A lower bound from an effective Hamiltonian: 8 electrons in 6 orbitals of hydrazoic acid with its N1–H bond stretched to 1.35 Å

Hydrazoic acid (HN₃, SMILES N=[N+]=[N-], with its heavy atoms numbered from the left), with its N1–H bond stretched from 1.00 to 1.35 Å. Bond lengths in Å: N1–N2 1.19. We keep 8 electrons in 6 localized RHF/cc-pVDZ orbitals, and freeze the other 14. Filled in the mean field: 1 = σ(N1–N2), 2 = σ(N1–H), 3 = sp(N1), 4 = π(N1–N2). Empty: 5 = σ*(N1–H), 6 = σ*(N1–N2).
H = Σ h_pq E_pq + ½ Σ (pq|rs) (E_pq E_rs − δ_qr E_ps), where E_pq = a†_p↑ a_q↑ + a†_p↓ a_q↓. It is defined by these rounded integrals, in millihartree, with h_pq = h_qp and (pq|rs) = (qp|rs) = (rs|pq). Any others are small, and are set to zero.
h11 = −5162, h22 = −3920, h33 = −4306, h44 = −4088, h55 = −3232, h66 = −3757, h12 = −116, h13 = −229, h15 = 24, h16 = −417, h23 = −194, h25 = −797, h26 = −37, h35 = −93, h36 = −74, h56 = 3
(11|11) = 891, (11|22) = 454, (11|33) = 497, (11|44) = 590, (11|55) = 411, (11|66) = 802, (22|22) = 598, (22|33) = 475, (22|44) = 457, (22|55) = 571, (22|66) = 490, (33|33) = 731, (33|44) = 543, (33|55) = 456, (33|66) = 575, (44|44) = 567, (44|55) = 425, (44|66) = 602, (55|55) = 604, (55|66) = 455, (66|66) = 806
(12|12) = 25, (13|13) = 20, (14|14) = 66, (15|15) = 16, (16|16) = 178, (23|23) = 41, (24|24) = 25, (25|25) = 165, (26|26) = 24, (34|34) = 63, (35|35) = 33, (36|36) = 47, (45|45) = 16, (46|46) = 35, (56|56) = 24
(11|12) = 5, (11|13) = 5, (11|15) = −17, (11|16) = −32, (11|23) = −25, (11|25) = 137, (11|26) = 32, (11|35) = −12, (11|36) = 69, (11|56) = 13, (22|12) = 24, (22|15) = 24, (22|16) = 80, (22|23) = 57, (22|25) = 46, (22|26) = 11, (22|35) = 40, (22|36) = −19, (22|56) = 4, (33|12) = −15, (33|13) = 23, (33|15) = −21, (33|16) = 107, (33|23) = 8, (33|25) = 144, (33|26) = −32, (33|35) = 14, (33|36) = −28, (33|56) = −46, (44|12) = 9, (44|13) = 20, (44|16) = 62, (44|23) = 9, (44|25) = 129, (44|26) = 10, (44|35) = 15, (44|36) = 23, (44|56) = −4, (55|12) = 13, (55|15) = 22, (55|16) = 83, (55|23) = 51, (55|25) = −6, (55|35) = 37, (55|36) = −20, (66|13) = 9, (66|15) = −14, (66|16) = 24, (66|23) = −6, (66|25) = 159, (66|26) = 18, (66|35) = 5, (66|36) = 43
(12|13) = −12, (12|15) = 17, (12|16) = 12, (12|23) = 8, (12|25) = 12, (12|26) = 16, (12|35) = 9, (12|36) = −4, (12|56) = 17, (13|15) = −8, (13|16) = 26, (13|23) = −12, (13|25) = 9, (13|26) = −5, (13|35) = −13, (13|36) = 15, (13|56) = −8, (14|24) = 13, (14|34) = 31, (14|45) = 8, (14|46) = 18, (15|16) = 11, (15|23) = 11, (15|25) = −4, (15|26) = 13, (15|35) = 9, (15|36) = −8, (15|56) = 15, (16|23) = 10, (16|25) = 47, (16|26) = −7, (16|35) = 5, (16|36) = −16, (16|56) = −12, (23|35) = 33, (23|36) = −29, (24|34) = 16, (24|45) = 17, (24|46) = 9, (25|26) = 7, (25|35) = 14, (25|56) = −4, (26|36) = 6, (26|56) = 22, (34|45) = 13, (34|46) = 22, (35|36) = −26, (36|56) = 4, (45|46) = 7

The aim is a lower bound on the lowest singlet level of one symmetry from a small matrix. The search is for the few configurations that have to be treated exactly. The exact low levels and their states were computed first, by diagonalization. No proof relies on them, but they were used to pose the problem, and help to choose the symmetry, where to start, which bounds to try or keep and when to stop. A ket such as |22u2d0⟩ is the normalized, spin-adapted configuration with those occupations n1, n2, …, where u and d are single electrons that raise and lower the running spin by ½ (Condon–Shortley phases, creators in orbital order). Numbers are shown rounded, so 0.00 need not be exactly zero, and bounds are rounded outwards. Any number whose inputs aren't all shown comes from unrounded values, and a list of the lowest or largest may stop within a tie.

Setting up
Every term of H conserves the parity of n4. E₁ ≤ E₂ ≤ … are the levels of H on the 65 singlet configurations of 8 electrons with n4 even.
Measure energies from ⟨222200|H|222200⟩ = −20581. The mean field of |222200⟩, F_pq = h_pq + Σ_r n_r [(pq|rr) − ½(pr|rq)], has F11 = −1300, F22 = −641, F33 = −669, F44 = −495, F55 = 264, F66 = 897, F12 = −100, F13 = −200, F23 = −165 and F56 = −62, with the rest at most 6 in size.
The lowest diagonal energies:
  |222200⟩ at 0
  ⟨22u2d0|H|22u2d0⟩ = F55 − F33 − (33|55) + 2(35|35) = 264 + 669 − 456 + 2·33 = 543 (sp(N1) → σ*(N1–H))
  ⟨2u22d0|H|2u22d0⟩ = F55 − F22 − (22|55) + 2(25|25) = 264 + 641 − 571 + 2·165 = 664 (σ(N1–H) → σ*(N1–H))
  ⟨222020|H|222020⟩ = 2F55 − 2F44 + (44|44) + (55|55) − 4(44|55) + 2(45|45) = 2·264 + 2·495 + 567 + 604 − 4·425 + 2·16 = 1021 (π² → σ*(N1–H)²)

Round 1
Gershgorin's theorem, with positive weights w, comes from a square (w_g c_f ± w_f c_g)² in the amplitudes of each two coupled configurations. Outside a chosen model space, it puts H above the diagonal matrix G_f = H_ff − R_f/w_f, with R_f = Σ |H_fg| w_g over the others outside. If the model space has m configurations, then by min-max level m + 1 is at least the lowest row G_f.
Take |222200⟩ as the model space. To reach a target t, start at w = 1 and keep raising each weight to the first whole number above R_f/(H_ff − t).
Take the target t = 0.4 H_ff − 240, the best for the fold below of ten that were tried, each raised by bisection as far as limited weights allow. 18 rows fall short, the worst needing 1383/566 = 2.4 for |22u2d0⟩, 1142/638 = 1.8 for |2u22d0⟩ and 1493/901 = 1.7 for |2ud220⟩. The weights settle at 40 for |22u2d0⟩; 27 for |2u22d0⟩; 26 for |2ud220⟩; 25 for |u222d0⟩; 18 for |202220⟩; 17 for |2ud2ud⟩ and |ud2220⟩; 3 to 16 for 57 more. For example:
  |22u2d0⟩: 543 − (218·25 to |u222d0⟩ + 181·26 to |2ud220⟩ + 12408 to 32 others)/40 = −21
Let i and j run over a model space, and on the span of the other configurations let H be at least a diagonal matrix with entries b_f > e. Completing the square in their amplitudes folds them into the effective Hamiltonian M_ij = H_ij − Σ_f H_if H_fj/(b_f − e) (Löwdin's partitioning). As H − e has no more negative eigenvalues than M − e, and M falls as e rises, level k is at least the lesser of e and M's k-th eigenvalue.
Fold into |222200⟩, with b_f = 0.4 H_ff − 240 and e = −136. This e is a round value near the best one, which was found numerically. The largest terms:
  |202220⟩: coupling 165; H_ff = 1058, b_f − e = 319
  |uu22dd⟩: coupling 59; H_ff = 2262.5, b_f − e = 801
  |ud22ud⟩: coupling −60; H_ff = 1977.5, b_f − e = 687
  |022202⟩: coupling 178; H_ff = 3239, b_f − e = 1192
Then:
  M11 = 0 − 165²/319 − 178²/1192 − 60²/687 − … = −136.21
So E₁ ≥ −136.3.
A configuration with the coupling v to M's eigenvector costs the bound v²/(b_f − e), against a second-order estimate of v²/(H_ff − e). Moving it into the model space should save about the difference, but moving in a low configuration may instead raise every b_f.
Candidates:
  |22u2d0⟩: H_ff = 543, v = 2.8, cost 0.071, estimate 0.012
  |2u22d0⟩: H_ff = 664, v = 2.8, cost 0.050, estimate 0.010
  |202220⟩: H_ff = 1058, v = 165, cost 85, estimate 23
  |ud22ud⟩: H_ff = 1977.5, v = −60, cost 5.2, estimate 1.7
  |022202⟩: H_ff = 3239, v = 178, cost 27, estimate 9.4
Moving in each pair, with a new scan of the targets for each:
  |22u2d0⟩ and |2u22d0⟩, with t = 460: E₁ ≥ −88.5
  |22u2d0⟩ and |202220⟩, with t = 210: E₁ ≥ −66.7
  |22u2d0⟩ and |ud22ud⟩, with t = 150: E₁ ≥ −90.9
  |22u2d0⟩ and |022202⟩, with t = 0.2 H_ff + 210: E₁ ≥ −86.8
  |2u22d0⟩ and |202220⟩, with t = 0.5 H_ff − 310: E₁ ≥ −70.0
  |2u22d0⟩ and |ud22ud⟩, with t = 140: E₁ ≥ −103.5
  |2u22d0⟩ and |022202⟩, with t = 0.3 H_ff − 50: E₁ ≥ −109.4
  |202220⟩ and |ud22ud⟩, with t = 80: E₁ ≥ −66.4
  |202220⟩ and |022202⟩, with t = 0.4 H_ff − 210: E₁ ≥ −60.7
  |ud22ud⟩ and |022202⟩, with t = 0.3 H_ff − 90: E₁ ≥ −111.3

Round 2
Take |222200⟩, |202220⟩ and |022202⟩ as the model space.
Take the target t = 0.4 H_ff − 210. 18 rows fall short, the worst needing 1383/536 = 2.6 for |22u2d0⟩, 1071/608 = 1.8 for |2u22d0⟩ and 1303/871 = 1.5 for |2ud220⟩. The weights settle at 37 for |22u2d0⟩; 23 for |2u22d0⟩; 22 for |u222d0⟩; 20 for |2ud220⟩; 16 for |2ud2ud⟩; 15 for |22u20d⟩; 14 for |2u220d⟩; 2 to 13 for 55 more. For example:
  |22u2d0⟩: 543 − (218·22 to |u222d0⟩ + 181·20 to |2ud220⟩ + 11072 to 32 others)/37 = 16
Fold into |222200⟩, |202220⟩ and |022202⟩, with b_f = 0.4 H_ff − 210 and e = −60.7. The largest terms:
  |2u22d0⟩: couplings 2.8, −71, 0; H_ff = 664, b_f − e = 116
  |2ud220⟩: couplings −20, −190, 0; H_ff = 1102, b_f − e = 291.5
  |u2d202⟩: couplings 23, 0, −242; H_ff = 2557, b_f − e = 873.5
  |ud2220⟩: couplings 5.7, −133, 0; H_ff = 1769, b_f − e = 558
  |002222⟩: couplings 0, 178, 165; H_ff = 4311, b_f − e = 1575
Then:
  M11 = 0 − 60²/642 − 59²/756 − 47²/836 − … = −26.3
  M22 = 1058 − 190²/291.5 − 71²/116 − 133²/558 − … = 798.5
  M33 = 3239 − 242²/873.5 − 139²/906 − 165²/1575 − … = 3079.1
  M23 = 0 − 178·165/1575 − 81·81/756 − 17·17/325 + … = −30.5
  M12 = 165 − 20·190/291.5 − 59·81/756 − 33·41/428 + … = 144.0
M's lower triangle:
  |222200⟩: −26.3
  |202220⟩: 144.0, 798.5
  |022202⟩: 173.6, −30.5, 3079.1
Its eigenvalues are −60.6, 822.9 and 3089.0. So E₁ ≥ −60.7.
The eigenvector for E₁ is (0.98, −0.17, −0.06). Candidates:
  |22u2d0⟩: H_ff = 543, v = 2.8, cost 0.11, estimate 0.013
  |2202ud⟩: H_ff = 1727, v = −36.2, cost 2.4, estimate 0.73
  |220202⟩: H_ff = 2463, v = 45.1, cost 2.4, estimate 0.81
  |2u22d0⟩: H_ff = 664, v = 14.6, cost 1.8, estimate 0.29
  |ud22ud⟩: H_ff = 1977.5, v = −56, cost 4.9, estimate 1.5
Moving in each pair, with a new scan of the targets for each:
  |22u2d0⟩ and |2202ud⟩, with t = 0.4 H_ff − 10: E₁ ≥ −53.5
  |22u2d0⟩ and |220202⟩, with t = 0.4 H_ff − 40: E₁ ≥ −54.2
  |22u2d0⟩ and |2u22d0⟩, with t = 0.4 H_ff − 20: E₁ ≥ −54.0
  |22u2d0⟩ and |ud22ud⟩, with t = 0.4 H_ff − 10: E₁ ≥ −51.3
  |2202ud⟩ and |220202⟩, with t = 0.4 H_ff − 180: E₁ ≥ −56.7
  |2202ud⟩ and |2u22d0⟩, with t = 0.5 H_ff − 270: E₁ ≥ −54.1
  |2202ud⟩ and |ud22ud⟩, with t = 0.4 H_ff − 160: E₁ ≥ −53.2
  |220202⟩ and |2u22d0⟩, with t = 0.5 H_ff − 290: E₁ ≥ −55.1
  |220202⟩ and |ud22ud⟩, with t = 0.4 H_ff − 180: E₁ ≥ −53.8
  |2u22d0⟩ and |ud22ud⟩, with t = 0.5 H_ff − 260: E₁ ≥ −51.7

Round 3
Take |222200⟩, |202220⟩, |022202⟩, |22u2d0⟩ and |ud22ud⟩ as the model space.
Take the target t = 0.4 H_ff − 10. 19 rows fall short, the worst needing 928/408 = 2.3 for |2u22d0⟩, 1124/661 = 1.7 for |22u20d⟩ and 1108/671 = 1.7 for |2ud220⟩. The weights settle at 32 for |2u22d0⟩; 26 for |2u220d⟩; 25 for |22u20d⟩; 23 for |u222d0⟩; 22 for |2ud220⟩ and |2ud2ud⟩; 3 to 20 for 54 more. For example:
  |2u22d0⟩: 664 − (79·23 to |u222d0⟩ + 178·9 to |0u22d2⟩ + 9482 to 32 others)/32 = 261
Fold into |222200⟩, |202220⟩, |022202⟩, |22u2d0⟩ and |ud22ud⟩, with b_f = 0.4 H_ff − 10 and e = −51.3. The largest terms:
  |2u22d0⟩: couplings 2.8, −71, 0, 142, −1.4; H_ff = 664, b_f − e = 307
  |2ud220⟩: couplings −20, −190, 0, 181, 15; H_ff = 1102, b_f − e = 482
  |2ud2ud⟩: couplings 0, 0, 0, −42, 195.5; H_ff = 1508.5, b_f − e = 645
  |u222d0⟩: couplings 8.5, −17, −17, 218, 33; H_ff = 1185, b_f − e = 515
  |u2d202⟩: couplings 23, 0, −242, 12, 0; H_ff = 2557, b_f − e = 1064
  |uu22dd⟩: couplings 59, 81, 81, −18, −262; H_ff = 2262.5, b_f − e = 946
Then:
  M11 = 0 − 59²/946 − 47²/1026.5 − 37²/732 − … = −15.4
  M22 = 1058 − 190²/482 − 133²/749 − 178²/1766 − … = 894.9
  M33 = 3239 − 242²/1064 − 139²/1096.5 − 165²/1766 − … = 3109.1
  M44 = 543 − 218²/515 − 181²/482 − 142²/307 − … = 265.8
  M24 = 0 + 190·181/482 + 71·142/307 + 17·218/515 + … = 115.2
M's lower triangle:
  |222200⟩: −15.4
  |202220⟩: 151.3, 894.9
  |022202⟩: 175.9, −25.7, 3109.1
  |22u2d0⟩: 4.1, 115.2, −1.1, 265.8
  |ud22ud⟩: −37.9, −15.6, 0.0, −9.6, 1750.5
Its eigenvalues are −51.2, 247.0, 938.2, 1751.8 and 3119.1. So E₁ ≥ −51.3.

A trial state for E₁
Let ψ be the normalized lowest state in a trial space of selected configurations, with the mean μ (an upper bound), the residual r = (H − μ)ψ and the variance σ² = |r|². Select |222200⟩, |202220⟩, |022202⟩, |22u2d0⟩ and |ud22ud⟩. Then μ = −36.2 and σ² = 12300. Here ψ = 0.99|222200⟩ − 0.15|202220⟩ − 0.05|022202⟩ + 0.03|ud22ud⟩ + ….
The largest |r| are 45 on |220202⟩, 37 on |002222⟩ and 36 on |2202ud⟩. Totals above each cut:
  above 30: six configurations, gain 3.4, share 66%
  above 20: nine configurations, gain 4.3, share 80%
  above 10: 18 configurations, gain 5.5, share 95%
  above 5: 27 configurations, gain 5.7, share 99%
Here the gains are second-order estimates, and the shares are parts of |r|². Add all above 10, and then any whose new residuals are above it, which takes the trial space from five to 26 configurations. Then μ = −41.9 and σ² = 627.

Result
So E₁ lies in [−51.3, −41.9], a window of 9.4. Diagonalization gives E₁ = −42.19 and E₂ = 349 (computed).

A second case: 6 electrons in 5 orbitals of hydrazoic acid with its N1–N2–N3 angle at 180°

Hydrazoic acid (HN₃, SMILES N=[N+]=[N-], with its heavy atoms numbered from the left), with its N1–N2–N3 angle set to 180°. Bond lengths in Å: N1–N2 1.19; N2–N3 1.12. We keep 6 electrons in 5 localized RHF/6-31G orbitals, and freeze the other 16. Filled in the mean field: 1 = σ(N1–N2), 2 = π(N2–N3), 3 = π(N1–N2). Empty: 4 = π*(N1–N2–N3), 5 = σ*(N1–N2).
Now H has these integrals:
h11 = −4098, h22 = −2654, h33 = −2750, h44 = −2439, h55 = −2472, h15 = 83, h23 = −328, h24 = 385, h34 = 35
(11|11) = 874, (11|22) = 425, (11|33) = 564, (11|44) = 532, (11|55) = 796, (22|22) = 566, (22|33) = 333, (22|44) = 508, (22|55) = 397, (33|33) = 548, (33|44) = 440, (33|55) = 586, (44|44) = 532, (44|55) = 525, (55|55) = 806
(12|12) = 20, (13|13) = 57, (14|14) = 30, (15|15) = 180, (23|23) = 35, (24|24) = 144, (25|25) = 13, (34|34) = 122, (35|35) = 32, (45|45) = 36
(11|15) = −37, (11|23) = 80, (11|24) = −147, (11|34) = 9, (22|15) = −85, (22|23) = 8, (22|24) = 31, (22|34) = −115, (33|15) = 63, (33|23) = 27, (33|24) = −79, (33|34) = 96, (44|15) = −55, (44|23) = 28, (44|24) = −36, (44|34) = −49, (55|15) = 24, (55|23) = 63, (55|24) = −136, (55|34) = 56
(12|13) = 25, (12|14) = −21, (12|25) = −15, (12|35) = −7, (12|45) = 22, (13|14) = −14, (13|25) = −18, (13|35) = 17, (13|45) = 40, (14|25) = 17, (14|35) = 21, (14|45) = −18, (15|23) = −34, (15|24) = 37, (15|34) = 106, (23|24) = −66, (23|34) = −15, (24|34) = −13, (25|35) = 6, (25|45) = −19, (35|45) = 7

The aim is a lower bound on the lowest singlet level of one symmetry from a small matrix. The search is for the few configurations that have to be treated exactly. Again the exact levels and states were used to pose the problem, and help to choose the symmetry, where to start, which bounds to try or keep and when to stop.

Setting up
Every term of H conserves the parity of n1 + n5. E₁ ≤ E₂ ≤ … are the levels of H on the 28 singlet configurations of 6 electrons with n1 + n5 even.
Measure energies from ⟨22200|H|22200⟩ = 2h11 + 2h22 + 2h33 + (11|11) + (22|22) + (33|33) + 4(11|22) + 4(11|33) + 4(22|33) − 2(12|12) − 2(13|13) − 2(23|23) = −2·4098 − 2·2654 − 2·2750 + 874 + 566 + 548 + 4·425 + 4·564 + 4·333 − 2·20 − 2·57 − 2·35 = −11952. The mean field of |22200⟩ has F11 = −1323, F22 = −627, F33 = −500, F44 = 225, F55 = 861 and F23 = −158, with the rest at most 1 in size.
The lowest diagonal energies:
  |22200⟩ at 0
  ⟨22ud0|H|22ud0⟩ = F44 − F33 − (33|44) + 2(34|34) = 225 + 500 − 440 + 2·122 = 529 (π(N1–N2) → π*)
  ⟨2u2d0|H|2u2d0⟩ = F44 − F22 − (22|44) + 2(24|24) = 225 + 627 − 508 + 2·144 = 632 (π(N2–N3) → π*)
  |2ud20⟩ at 847

Round 1
Take |22200⟩ as the model space.
Take the target t = 0.5 H_ff − 360, the best for the fold below of ten that were tried, each raised by bisection as far as limited weights allow. Six rows fall short, the worst needing 1401/624.5 = 2.2 for |22ud0⟩, 1038/676 = 1.5 for |2u2d0⟩ and 1204/783.5 = 1.5 for |2ud20⟩. The weights settle at 31 for |22ud0⟩; 23 for |22020⟩; 20 for |2ud20⟩; 19 for |2u2d0⟩; 14 for |u2udd⟩ and |u202d⟩; 13 for |20220⟩; 3 to 11 for 20 more. For example:
  |22ud0⟩: 529 − (206·23 to |22020⟩ + 191·14 to |u202d⟩ + 11361 to 16 others)/31 = −77
Fold into |22200⟩, with b_f = 0.5 H_ff − 360 and e = −181. This e is a round value near the best one, which was found numerically. The largest terms:
  |22020⟩: coupling 122; H_ff = 1014, b_f − e = 328
  |20220⟩: coupling 144; H_ff = 1058, b_f − e = 350
  |u2udd⟩: coupling 147; H_ff = 2097, b_f − e = 869.5
  |02202⟩: coupling 180; H_ff = 3224, b_f − e = 1433
Then:
  M11 = 0 − 144²/350 − 122²/328 − 147²/869.5 − … = −181.6
So E₁ ≥ −181.6.
Candidates:
  |22ud0⟩: H_ff = 529, v = −1.4, cost 0.023, estimate 0.003
  |22020⟩: H_ff = 1014, v = 122, cost 45, estimate 12
  |2u2d0⟩: H_ff = 632, v = 0, cost 0, estimate 0
  |20220⟩: H_ff = 1058, v = 144, cost 59, estimate 17
  |u2udd⟩: H_ff = 2097, v = 147, cost 25, estimate 9.5
Moving in each pair, with a new scan of the targets for each:
  |22ud0⟩ and |22020⟩, with t = 360: E₁ ≥ −104.7
  |22ud0⟩ and |2u2d0⟩, with t = 500: E₁ ≥ −116.4
  |22ud0⟩ and |20220⟩, with t = 0.5 H_ff − 110: E₁ ≥ −119.6
  |22ud0⟩ and |u2udd⟩, with t = 200: E₁ ≥ −112.5
  |22020⟩ and |2u2d0⟩, with t = 0.6 H_ff − 260: E₁ ≥ −114.3
  |22020⟩ and |20220⟩, with t = 0.6 H_ff − 310: E₁ ≥ −99.6
  |22020⟩ and |u2udd⟩, with t = 0.5 H_ff − 170: E₁ ≥ −111.4
  |2u2d0⟩ and |20220⟩, with t = 0.5 H_ff − 250: E₁ ≥ −130.4
  |2u2d0⟩ and |u2udd⟩, with t = 170: E₁ ≥ −115.7
  |20220⟩ and |u2udd⟩, with t = 0.6 H_ff − 360: E₁ ≥ −109.8

Round 2
Take |22200⟩, |22020⟩ and |20220⟩ as the model space.
Take the target t = 0.6 H_ff − 310. Nine rows fall short, the worst needing 1102/522 = 2.1 for |22ud0⟩, 922/563 = 1.6 for |2u2d0⟩ and 903/649 = 1.4 for |2ud20⟩. The weights settle at 31 for |22ud0⟩; 23 for |2u2d0⟩; 20 for |2ud20⟩; 16 for |u2udd⟩; 15 for |u220d⟩, |u2dud⟩ and |u202d⟩; 4 to 13 for 18 more. For example:
  |22ud0⟩: 529 − (191·15 to |u202d⟩ + 172·15 to |u220d⟩ + 10303 to 14 others)/31 = 21
Fold into |22200⟩, |22020⟩ and |20220⟩, with b_f = 0.6 H_ff − 310 and e = −99.6. The largest terms:
  |22ud0⟩: couplings −1.4, −206, 93; H_ff = 529, b_f − e = 107
  |2u2d0⟩: couplings 0, 21, −95; H_ff = 632, b_f − e = 169
  |2ud20⟩: couplings 18, −164, −137; H_ff = 847, b_f − e = 298
  |u2udd⟩: couplings 147, 184, 0; H_ff = 2097, b_f − e = 1048
  |u202d⟩: couplings 0, −284, 0; H_ff = 2673, b_f − e = 1393
Then:
  M11 = 0 − 147²/1048 − 180²/1724 − 127²/941 − … = −63.9
  M22 = 1014 − 206²/107 − 164²/298 − 284²/1393 − … = 409.5
  M33 = 1058 − 93²/107 − 137²/298 − 95²/169 − … = 832.8
  M23 = 35 + 206·93/107 − 164·137/298 + 21·95/169 + … = 148.1
  M12 = 122 − 147·184/1048 + 18·164/298 − 127·26/941 + … = 97.4
M's lower triangle:
  |22200⟩: −63.9
  |22020⟩: 97.4, 409.5
  |20220⟩: 151.3, 148.1, 832.8
Its eigenvalues are −99.5, 367.4 and 910.5. So E₁ ≥ −99.6.
The eigenvector for E₁ is (0.98, −0.15, −0.14). Candidates:
  |22ud0⟩: H_ff = 529, v = 16.53, cost 2.6, estimate 0.435
  |2u2d0⟩: H_ff = 632, v = 9.7, cost 0.56, estimate 0.13
  |2ud20⟩: H_ff = 847, v = 61, cost 12, estimate 3.9
  |u2dud⟩: H_ff = 1919, v = −120.6, cost 15, estimate 7.2
  |02202⟩: H_ff = 3224, v = 176.3, cost 18, estimate 9.4
Moving in each pair, with a new scan of the targets for each:
  |22ud0⟩ and |2u2d0⟩, with t = 0.5 H_ff + 150: E₁ ≥ −85.3
  |22ud0⟩ and |2ud20⟩, with t = 0.6 H_ff − 60: E₁ ≥ −84.9
  |22ud0⟩ and |u2dud⟩, with t = 430: E₁ ≥ −77.2
  |22ud0⟩ and |02202⟩, with t = 430: E₁ ≥ −79.3
  |2u2d0⟩ and |2ud20⟩, with t = 0.6 H_ff − 180: E₁ ≥ −88.0
  |2u2d0⟩ and |u2dud⟩, with t = 340: E₁ ≥ −79.6
  |2u2d0⟩ and |02202⟩, with t = 0.6 H_ff − 210: E₁ ≥ −82.6
  |2ud20⟩ and |u2dud⟩, with t = 300: E₁ ≥ −80.4
  |2ud20⟩ and |02202⟩, with t = 0.6 H_ff − 230: E₁ ≥ −82.2
  |u2dud⟩ and |02202⟩, with t = 0.5 H_ff − 120: E₁ ≥ −76.0

Round 3
Take |22200⟩, |22020⟩, |20220⟩, |u2dud⟩ and |02202⟩ as the model space.
Take the target t = 0.5 H_ff − 120. Four rows fall short, the worst needing 993/384.5 = 2.6 for |22ud0⟩, 893/436 = 2.0 for |2u2d0⟩ and 898/543.5 = 1.7 for |2ud20⟩. The weights settle at 25 for |22ud0⟩; 21 for |2u2d0⟩; 16 for |2ud20⟩; 10 for |u220d⟩; 9 for |uud2d⟩ and |u202d⟩; 2 to 8 for 17 more. For example:
  |22ud0⟩: 529 − (104·21 to |2u2d0⟩ + 172·10 to |u220d⟩ + 5618 to 13 others)/25 = 148
Fold into |22200⟩, |22020⟩, |20220⟩, |u2dud⟩ and |02202⟩, with b_f = 0.5 H_ff − 120 and e = −76. The largest terms:
  |22ud0⟩: couplings −1.4, −206, 93, 108, 0; H_ff = 529, b_f − e = 220.5
  |2u2d0⟩: couplings 0, 21, −95, −29, 0; H_ff = 632, b_f − e = 272
  |2ud20⟩: couplings 18, −164, −137, −4.9, 0; H_ff = 847, b_f − e = 379.5
  |u2udd⟩: couplings 147, 184, 0, −208, 184; H_ff = 2097, b_f − e = 1004.5
  |u202d⟩: couplings 0, −284, 0, 100, 0; H_ff = 2673, b_f − e = 1292.5
  |ud2ud⟩: couplings −54, 0, 7, 168.5, 7; H_ff = 1992.5, b_f − e = 952
Then:
  M11 = 0 − 147²/1004.5 − 54²/952 − 32²/854 − … = −28.8
  M22 = 1014 − 206²/220.5 − 164²/379.5 − 284²/1292.5 − … = 627.7
  M33 = 1058 − 137²/379.5 − 93²/220.5 − 95²/272 − … = 905.7
  M44 = 1919 − 108²/220.5 − 208²/1004.5 − 168.5²/952 − … = 1756.3
  M24 = −26 + 206·108/220.5 + 184·208/1004.5 + 284·100/1292.5 + … = 140.5
M's lower triangle:
  |22200⟩: −28.81
  |22020⟩: 98.9, 627.7
  |20220⟩: 148.7, 67.0, 905.7
  |u2dud⟩: −90.5, 140.5, −55.7, 1756.3
  |02202⟩: 147.9, −48.8, −17.2, 16.2, 3147.5
Its eigenvalues are −76.0, 600.2, 948.6, 1780.3 and 3155.3. So E₁ ≥ −76.
The eigenvector for E₁ is (0.98, −0.14, −0.14, 0.06, −0.05). Candidates:
  |22ud0⟩: H_ff = 529, v = 20.53, cost 1.9, estimate 0.70
  |2u2d0⟩: H_ff = 632, v = 8.38, cost 0.26, estimate 0.099
  |2ud20⟩: H_ff = 847, v = 59, cost 9.2, estimate 3.8
  |u2udd⟩: H_ff = 2097, v = 98, cost 9.6, estimate 4.4
Moving in each pair, with a new scan of the targets for each:
  |22ud0⟩ and |2u2d0⟩, with t = 0.5 H_ff + 210: E₁ ≥ −67.9
  |22ud0⟩ and |2ud20⟩, with t = 0.6 H_ff + 20: E₁ ≥ −68.0
  |22ud0⟩ and |u2udd⟩, with t = 0.5 H_ff + 60: E₁ ≥ −67.7
  |2u2d0⟩ and |2ud20⟩, with t = 0.6 H_ff − 90: E₁ ≥ −69.4
  |2u2d0⟩ and |u2udd⟩, with t = 370: E₁ ≥ −68.9
  |2ud20⟩ and |u2udd⟩, with t = 320: E₁ ≥ −68.7

Round 4
Take |22200⟩, |22020⟩, |20220⟩, |u2dud⟩, |02202⟩, |22ud0⟩ and |u2udd⟩ as the model space.
Take the target t = 0.5 H_ff + 60. Four rows fall short, the worst needing 756/256 = 3.0 for |2u2d0⟩, 795/363.5 = 2.2 for |2ud20⟩ and 1128/1064 = 1.1 for |uu2dd⟩. The weights settle at 37 for |2u2d0⟩; 30 for |2ud20⟩; 13 for |uu2dd⟩ and |uud2d⟩; 9 for |ud2ud⟩; 3 to 8 for 16 more. For example:
  |2u2d0⟩: 632 − (131·30 to |2ud20⟩ + 130·13 to |uud2d⟩ + 3777 to 11 others)/37 = 378
Fold into |22200⟩, |22020⟩, |20220⟩, |u2dud⟩, |02202⟩, |22ud0⟩ and |u2udd⟩, with b_f = 0.5 H_ff + 60 and e = −67.7. The largest terms:
  |2u2d0⟩: couplings 0, 21, −95, −29, 0, 104, 33; H_ff = 632, b_f − e = 444
  |2ud20⟩: couplings 18, −164, −137, −4.9, 0, −58, −45; H_ff = 847, b_f − e = 551
  |u220d⟩: couplings 0, 0, 0, −47, 86, 172, 31; H_ff = 1748, b_f − e = 1002
  |u202d⟩: couplings 0, −284, 0, 100, 0, 191, −121; H_ff = 2673, b_f − e = 1464
  |ud2ud⟩: couplings −54, 0, 7, 168.5, 7, −37, 16; H_ff = 1992.5, b_f − e = 1124
  |02ud2⟩: couplings 0, 0, 0, −9.2, 102, 180, −70; H_ff = 3664, b_f − e = 1960
  |02022⟩: couplings 0, 180, 0, −127, 122, 0, 147; H_ff = 4060, b_f − e = 2158
Then:
  M11 = 0 − 54²/1124 − 32²/1026 − 35²/1251 − … = −6.0
  M22 = 1014 − 284²/1464 − 164²/551 − 180²/2158 − … = 887.0
  M33 = 1058 − 137²/551 − 95²/444 − 180²/2298 − … = 976.4
  M44 = 1919 − 168.5²/1124 − 127²/2158 − 100²/1464 − … = 1862.2
  M27 = 183.6 − 284·121/1464 − 164·45/551 − 180·147/2158 + … = 132.4
M's lower triangle:
  |22200⟩: −6.0
  |22020⟩: 125.1, 887.0
  |20220⟩: 146.4, −4.4, 976.4
  |u2dud⟩: −122.5, −1.5, −5.6, 1862.2
  |02202⟩: 175.6, −13.7, −15.6, −21.9, 3186.0
  |22ud0⟩: −2.4, −194.7, 98.5, 114.6, −25.5, 423.6
  |u2udd⟩: 148.5, 132.4, −16.4, −185.5, 173.7, −100.5, 2044.9
Its lowest eigenvalues are −67.6, 333.3, 939.8, 1016.8 and 1749.8. So E₁ ≥ −67.7.

A trial state for E₁
Select |22200⟩, |22020⟩, |20220⟩, |u2dud⟩, |02202⟩, |22ud0⟩ and |u2udd⟩. Then μ = −54.9 and σ² = 11600. Here ψ = 0.98|22200⟩ − 0.12|20220⟩ − 0.10|22020⟩ + 0.06|u2dud⟩ − 0.05|02202⟩ − 0.05|u2udd⟩ − 0.03|22ud0⟩.
The largest |r| are 56 on |2ud20⟩, 44 on |ud2ud⟩ and 40 on |02022⟩. Totals above each cut:
  above 50: one configuration, gain 3.4, share 27%
  above 30: four configurations, gain 5.2, share 68%
  above 20: seven configurations, gain 6.1, share 87%
  above 10: 12 configurations, gain 6.6, share 98%
Add all above 20, and then any whose new residuals are above it, which takes the trial space from seven to 16 configurations. Then μ = −61.97 and σ² = 1260.

Result
So E₁ lies in [−67.7, −61.9], a window of 5.8. Diagonalization gives E₁ = −62.67 and E₂ = 348 (computed).